Cutting a 16-site piece of the square lattice into fragments: lower bounds in the Hubbard model

The sites, with one orbital each, lie on a square grid:

 1   2   3   4
 5       6   7   8
 9  10      11  12  13
    14  15  16

The 18 nearest-neighbour bonds are 1–2–3–4, 6–7–8, 9–10, 11–12–13, 14–15–16, 1–5, 3–6, 4–7, 5–9, 7–11, 8–12, 10–14 and 11–16. The Hamiltonian is H = −Σ tᵢⱼhᵢⱼ + U Σ nᵢ↑nᵢ↓, where hᵢⱼ = Σσ (c†ᵢσ cⱼσ + h.c.) hops along a bond. The hopping tᵢⱼ is 1.5 on 3–4 and 3–6, and 1 on the other bonds, with U = 2.

We bound E₀, the lowest energy of this finite lattice model with 16 electrons, using interacting pieces of at most five sites.

Bounds are rounded outwards (lower ones down, upper ones up, after a tiny safety margin that can shift even round values), unless marked “about”. Gaps and percentages come from the printed numbers.

From above, the best determinant found, with Sᶻ = 1, gives −13.805 and a matrix-product state of bond dimension 200 gives E₀ ≤ −14.654, with a hopping energy of −20.0. For a lower bound, put xᵢ = nᵢ − 1 and qᵢ = xᵢ²/2. Since Σxᵢ = 0, the on-site terms equal 2Σqᵢ. If H is cut into pieces, E₀ is at least the sum of their lowest eigenvalues, each taken over all electron numbers N and spins S (Anderson's bound).

Start with the bonds. Each term is shared equally among those of the 18 pieces that contain it. Like pieces share a row.

piece | how many | N, S | energy ≥
−h₁₂ + q₁ + q₂ | 7 | 2, 0 | −1.5616
−h₂₃ + q₂ + (2/3)q₃ | 3 | 2, 0 | −1.6263
−(3/2)h₃₄ + (2/3)q₃ + q₄ | 2 | 2, 0 | −2.6122
−h₄₇ + q₄ + (1/2)q₇ | 3 | 2, 0 | −1.6599
−h₇,₁₁ + (1/2)q₇ + (2/3)q₁₁ | 1 | 2, 0 | −1.7295
−h₁₁,₁₂ + (2/3)(q₁₁ + q₁₂) | 1 | 2, 0 | −1.6943
−h₁₂,₁₃ + (2/3)q₁₂ + 2q₁₃ | 1 | 2, 0 | −1.4416

So E₀ ≥ −7×1.5616 − 3×1.6263 − 2×2.6122 − 3×1.6599 − 1.7295 − 1.6943 − 1.4416 = −30.8796. The pieces' ground states disagree: ⟨q₁₂⟩ is 0.171 in {12, 13} but 0.209 in {11, 12} (the symmetry-averaged trial state has 0.179). Moving a little of a term to the piece where it contributes the higher energy raises the sum.

The next table tunes the shares, then adds a free-electron piece that spans the whole graph (its minimum is −Σ|one-electron levels|), and then lets overlapping pieces trade terms Sᵢ·Sⱼ, xᵢxⱼ and longer hops that cancel in the sum. A piece that lies inside a larger one is dropped. A linking piece is a bond that those rings miss, with its neighbours if that makes at most six.

pieces | how many | sites in each | equal | tuned | free piece | trades | gap/hopping energy | seconds
bonds | 18 | 2 | −30.88 | −30.84 | −19.38 | −19.38 | 24% | 1
stars (a site and its neighbours) | 15 | 3–5 | −19.43 | −17.42 | −16.89 | −16.84 | 11% | 2.9
connected triples | 26 | 3 | −21.34 | −20.13 | −17.46 | −17.39 | 14% | 4.1
squares with linking pieces | 12 | 4–5 | −18.56 | −16.84 | −16.52 | −15.84 | 5.9% | 3.8
connected sets of four | 37 | 4 | −21.06 | −16.88 | −16.58 | −15.97 | 6.6% | 15

For the squares with linking pieces, the three steps remove 44%, 8% and 17% of the equal shares' gap. Without the free piece, the tuned bonds do worse than simply dropping U, which gives about −21.18.

Here is a whole certificate on the squares with linking pieces, with the shares from the column “free piece” rounded. One piece is left with no terms. A piece's slack is its mean in the trial state less its bound.

piece | copies | N, S | energy ≥ | slack
−0.1h₁₂ − 0.55h₂₃ − 0.4(h₃₄ + h₃₆) − 0.15q₁ + 1.2q₂ + 2.2q₃ + 0.3(q₄ + q₆) | 1 | 4, 1 or 6, 1 | −1.012 | 0.234
−0.55h₁₂ − 0.7h₁₅ − 0.15h₅₉ + 2.15q₁ + 0.8q₂ + 1.4q₅ − 0.2q₉ | 1 | 3, 1/2 or 5, 1/2 | −1.164 | 0.175
0.05q₉ | 1 | 1, 1/2 | −0.001 | 0.010
−0.45(h₃₄ + h₃₆ + h₄₇ + h₆₇) − 0.2q₃ + 1.7(q₄ + q₆) + 0.2q₇ | 1 | 3, 1/2 or 5, 1/2 | −1.303 | 0.183
−0.55h₅₉ − 0.7h₉,₁₀ − 0.15h₁₀,₁₄ + 0.6q₅ + 2.2q₉ + 1.3q₁₀ − 0.2q₁₄ | 1 | 3, 1/2 or 5, 1/2 | −1.188 | 0.182
−0.6h₇₈ − 0.35(h₇,₁₁ + h₈,₁₂) − 0.15h₁₁,₁₂ + 1.65q₇ + 2q₈ − 0.1q₁₁ − 0.2q₁₂ | 1 | 4, 0 | −1.012 | 0.208
−0.2h₇,₁₁ − 0.15h₁₁,₁₂ − 0.6h₁₁,₁₆ − 0.35h₁₅,₁₆ + 0.15q₇ + 1.85q₁₁ − 0.05q₁₂ + 0.3q₁₅ + 1.55q₁₆ | 1 | 4, 0 or 6, 0 | −0.956 | 0.212
−0.4h₈,₁₂ − 0.45h₁₁,₁₂ − 0.85h₁₂,₁₃ + 2.25q₁₂ + 2q₁₃ | 1 | tie, 3 to 5 electrons | −1.297 | 0.073
−0.1(h₁₀,₁₄ + h₁₄,₁₅) − 0.05q₉ + 0.2q₁₀ + 0.35q₁₄ + 0.1q₁₅ | 1 | 3, 1/2 or 5, 1/2 | −0.195 | 0.057
−0.45h₁₀,₁₄ − 0.55h₁₄,₁₅ − 0.15h₁₅,₁₆ + 0.5q₁₀ + 1.9q₁₄ + 1.15q₁₅ − 0.15q₁₆ | 1 | 4, 0 | −0.946 | 0.160
−0.15h₁₁,₁₆ − 0.05h₁₄,₁₅ − 0.2h₁₅,₁₆ + 0.25q₁₁ − 0.05q₁₄ + 0.45q₁₅ + 0.6q₁₆ | 1 | 4, 0 | −0.320 | 0.061
−0.35h₁₂ − 0.3(h₁₅ + h₅₉ + h₉,₁₀ + h₁₀,₁₄ + h₁₄,₁₅ + h₁₅,₁₆) − 0.45(h₂₃ + h₇,₁₁) − 0.65(h₃₄ + h₃₆) − 0.55(h₄₇ + h₆₇) − 0.4h₇₈ − 0.25(h₈,₁₂ + h₁₁,₁₂ + h₁₁,₁₆) − 0.15h₁₂,₁₃ | 1 | free | −7.240 | 0.424

So E₀ ≥ −1.012 − 1.164 − 0.001 − 1.303 − 1.188 − 1.012 − 0.956 − 1.297 − 0.195 − 0.946 − 0.320 − 7.240 = −16.634. The slacks add up to 1.979, which is this certificate's gap up to rounding, and 21% of that lies in the free piece. The best entry in the table of all the cuts gives −15.84 ≤ E₀ ≤ −14.654.